Certifying the spin gap of a C₁₂H₁₂ cation with one pentagon in the Pariser–Parr–Pople model

The neutral parent is C₁₂H₁₂, with the SMILES [CH2]C=C1C(=C)C([CH2])=C(C=C)C1=C. Its 12 carbons, numbered in that order, have one π orbital each, and the 12 bonds are 1–2–3–4–5, 6–7, 8–9–10, 11–12, 3–11, 4–6, 6–8 and 8–11. The Hamiltonian is H = −t Σ hᵢⱼ + U Σ nᵢ↑nᵢ↓ + Σ Vᵢⱼ(nᵢ − 1)(nⱼ − 1), where hᵢⱼ = Σσ (c†ᵢσ cⱼσ + h.c.) hops along a bond. Here t = 2.4 eV and U = 11.26 eV. The geometry is idealized as flat, with bonds of 1.4 Å, regular rings, radial bonds from the rings and 120° angles in the chains; 1–2–3–11 and 11–8–9–10 are trans. The last sum has each pair of atoms once. At r Å apart, Vᵢⱼ is Ohno's form U/√(1 + (Ur/14.4)²) rounded to 0.01 eV, which at the shortest distances gives 7.59 eV at 1.40 Å, 5.54 eV at 2.265 Å and 5.25 eV at 2.425 Å.

For 11 π electrons in this finite lattice model, E(S) is the lowest energy with total spin S. Which spin lies lowest, and by how much?

Bounds are rounded outwards (lower ones down, upper ones up). Gaps and percentages come from the rounded numbers.

The Hückel levels are −5.863, −3.783, −3.341, −2.400, −1.794, 0 (twice), 1.641, 2.400, 2.873, 5.104 and 5.163 eV, so 11 free electrons leave an open shell, with one in the two orbitals at 0 eV. That level is spanned by |1⟩ − |3⟩ + |5⟩ − |7⟩ + |8⟩ − |10⟩ and |1⟩ − |3⟩ + |5⟩ + |12⟩. The table has the first four of the six possible spins.

S | multiplets | free electrons | E(S) ≤ (Lanczos vector)
1/2 | 339,768 | −34.36 | −26.845
3/2 | 283,140 | −32.57 | −25.538
5/2 | 94,380 | −28.53 | −22.511
7/2 | 13,728 | −22.79 | −18.405

The trial states suggest Δ = E(3/2) − E(1/2) ≈ 1.307 eV, but a positive lower bound on Δ needs a lower bound on E(3/2) above −26.845 eV. We minimize ⟨H⟩ over moments for which ⟨A†B⟩ is a positive semidefinite matrix, and verify the dual solution in interval arithmetic. The sector enters as ⟨A†Z⟩ = 0 for Z = Σnᵢ − 11 and the total Sᶻ − S and S⁺, which annihilate a multiplet's top state. Moments are averaged over the symmetry (1↔10, 2↔9, 3↔8, 4↔6, 5↔7). Rung 0 draws A and B from 1, cᵢσ, nᵢ, nᵢ↑nᵢ↓, cᵢ↑cᵢ↓ and the spins Sᵢ, and each later rung adds a family, all together with adjoints, spin-rotated images and i ↔ j.

rung | added | moments | seconds | E(1/2) ≥ | E(3/2) ≥ | Δ ≥ | Δ ≤
0 | – | 474 and 474 | 0.7 | −36.077 | −34.284 | −7.439 | 10.539
1 | nᵢ↓cᵢ↑ on the 12 atoms | 680 and 680 | 1.1 | −31.985 | −30.503 | −3.658 | 6.447
2 | c†ᵢσ cⱼσ′ and cᵢσ cⱼσ′ on the 12 bonds | 1816 and 1816 | 14 | −29.234 | −27.552 | −0.707 | 3.696
3 | Sᶻᵢcⱼ↑ + S⁻ᵢcⱼ↓ on the 12 bonds | 2502 and 2502 | 25 | −28.563 | −27.112 | −0.267 | 3.025
4 | nᵢcⱼ↑ on the 12 bonds | 3613 and 3613 | 59 | −28.226 | −26.700 | 0.145 | 2.688

Rung 4 is the first to prove Δ > 0, and the last bracket is 195% as wide as the expected gap. For the other spins, rung 2 without the condition on S⁺ gives E(S) ≥ −24.460 eV for all S ≥ 5/2. So the ground state is a doublet, and these bounds put every other spin at least 0.145 eV higher. The differences of each rung's two lower bounds, 1.482, 1.682, 1.451 and 1.526 eV from rung 1 on, are only estimates. At rung 2, a rotation-invariant mixture with only ⟨S²⟩ ≥ 15/4 has 794 moments and gives E(3/2) ≥ −29.271 eV, a loss of 1.719 eV. Keeping Sᶻ = 3/2 but dropping the condition on S⁺ gives −27.566 eV, a loss of 0.014 eV.

Some uncertified moments at rung 4, beside the symmetry-averaged trial states', are:

moment | S = 1/2, optimum | S = 1/2, trial | S = 3/2, optimum | S = 3/2, trial
⟨Sᶻ₁⟩ | 0.067 | 0.051 | 0.200 | 0.207
⟨Sᶻ₂⟩ | −0.006 | −0.018 | 0.008 | −0.032
⟨Sᶻ₃⟩ | 0.057 | 0.058 | 0.126 | 0.163
⟨Sᶻ₄⟩ | −0.003 | −0.013 | 0.035 | 0.025
⟨Sᶻ₅⟩ | 0.076 | 0.045 | 0.278 | 0.320
⟨Sᶻ₁₁⟩ | −0.013 | −0.045 | −0.004 | −0.056
⟨Sᶻ₁₂⟩ | 0.132 | 0.299 | 0.211 | 0.190
⟨h₁₂⟩ | 1.496 | 1.598 | 1.351 | 1.442
⟨h₂₃⟩ | 1.038 | 0.942 | 1.081 | 1.047
⟨h₃₄⟩ | 0.929 | 0.859 | 0.892 | 0.876
⟨h₃,₁₁⟩ | 0.881 | 0.958 | 0.885 | 0.813
⟨h₄₅⟩ | 1.403 | 1.514 | 1.089 | 1.036
⟨h₄₆⟩ | 0.773 | 0.657 | 0.985 | 1.020
⟨h₁₁,₁₂⟩ | 1.347 | 1.191 | 1.272 | 1.434
electrons per orbital at −2.400 | 1.880 | 1.888 | 1.780 | 1.894
electrons per orbital at −1.794 | 1.812 | 1.873 | 1.173 | 1.030
electrons per orbital at 0.000 | 0.614 | 0.559 | 0.913 | 0.961
electrons per orbital at 1.641 | 0.076 | 0.094 | 0.210 | 0.133
electrons per orbital at 2.400 | 0.060 | 0.076 | 0.086 | 0.085

For the plain Hubbard model on the same graph, in units of t, the first rungs give these lower bounds on Δ.

model | E(1/2) ≤ | E(3/2) ≤ | difference | rung 1 | rung 2 | rung 3
Hubbard, U = 1t | −12.070 | −11.499 | 0.571 | 0.353 | 0.411 | 0.487
Hubbard, U = 2t | −10.285 | −9.830 | 0.455 | −0.154 | 0.010 | 0.208
Hubbard, U = 4t | −7.848 | −7.536 | 0.312 | −0.912 | −0.606 | −0.220